The spin of five strongly repelling electrons on a seven-site cluster with 14 bonds

The seven sites have one orbital each, and the 14 bonds are 1–2–…–7, 1–7, 2–6, 2–7, 3–5, 3–6, 3–7, 4–6 and 5–7. The Hamiltonian is H = −t Σ hᵢⱼ + U Σ nᵢ↑nᵢ↓, where hᵢⱼ = Σσ (c†ᵢσ cⱼσ + h.c.) hops along a bond. Here t = 1, so energies are in units of t.

This finite Hubbard model holds five electrons, and E(S) is its lowest energy with total spin S. Which spin does the ground state have at large U, and from which U on can that be proved?

Each U that suffices for the proof is rounded up, as are bounds marked ≤. Ratios come from the printed numbers.

The one-electron levels are −4.2584, −1.3226, 0.3778, 0.5786, 1, 1.6246 and 2. The fully polarized state fills the lowest five, for an energy of −3.6246 at any U. Let T be the hopping, P project on states with no doubly occupied site, and Q = 1 − P. At U = ∞ only PTP is left.

S | multiplets in P | in Q | lowest of T | lowest of PTP
1/2 | 105 | 385 | −10.7842 | −5.1059
3/2 | 84 | 140 | −8.8830 | −4.9840
5/2 | 21 | 0 | −3.6246 | −3.6246

The doublet wins at U = ∞, and since that state feels no repulsion, its energy E* ≈ −5.1059 is an upper bound at every U. For another spin, let γ be the height of PTP above E*, and κ the depth of T below E*, so that Q(H − E*)Q ≥ U − κ. With B = QTP, the Schur complement shows that this spin lies above E* once U > κ + ‖B(PTP − E*)⁻¹B†‖, and more crudely once U > κ + ‖B‖²/γ. For S = 3/2 the crude value is about 3.7771 + 19.87/0.1219. Keeping all of QHQ gives the exact U at which the spin passes E*. Each value is rounded up and verified (0.04 s in all), and covers every larger U. S = 5/2 has no states in Q, and stays above E*.

S | κ | γ | ‖B‖² | U that suffices: crude | with the resolvent | with all of QHQ
3/2 | 3.7771 | 0.1219 | 19.87 | 167 | 163 | 157

So the ground state is a doublet for every U ≥ 157. The crude test asks for 1.06 times that, and the resolvent for 1.04 times. The doublet's own energy is lower at finite U, and an upper bound found at one U holds for all smaller U. Using it in place of E* extends the proof a step at a time.

from U | E(1/2) ≤ | first other spin to reach it | proved down to U
157 | −5.2542 | 3/2 | 69
69 | −5.4374 | 3/2 | 39.9
39.9 | −5.6648 | 3/2 | 25.5
25.5 | −5.9499 | 3/2 | 17
17 | −6.3091 | 3/2 | 11.4
11.4 | −6.7698 | 3/2 | 7.27
7.27 | −7.4059 | 3/2 | 4.04
4.04 | −8.3305 | 3/2 | 1.22

Together these prove S = 1/2 for all U ≥ 1.22, where we stop. Uncertified values of E(S) − E*, for the spins that depend on U, are:

U | S = 1/2 | S = 3/2
5 | −2.888 | −2.074
10 | −1.838 | −1.325
20 | −1.047 | −0.718
50 | −0.452 | −0.245
100 | −0.231 | −0.067
200 | −0.117 | 0.026
500 | −0.047 | 0.083

Other electron numbers N < 7 go the same way.

N | E* | other S | κ | γ | ‖B‖² | U with the resolvent | with all of QHQ
2 | −6.9194 (S = 0) | 1 | −1.3384 | 1.3384 | 0.00 | 0 | 0
3 | −7.3940 (S = 1/2) | 3/2 | −2.1908 | 2.1908 | 0.00 | 0 | 0
4 | −6.8575 (S = 0) | 1 | 2.6041 | 0.4802 | 20.14 | 40.9 | 33.6
4 | the same | 2 | −2.2329 | 2.2329 | 0.00 | 0 | 0
6 | −2.8272 (S = 1) | 0 | 7.5792 | 0.0444 | 27.37 | 553 | 545
6 | the same | 2 | 5.0558 | 0.1216 | 17.39 | 144 | 138
6 | the same | 3 | −0.8272 | 0.8272 | 0.00 | 0 | 0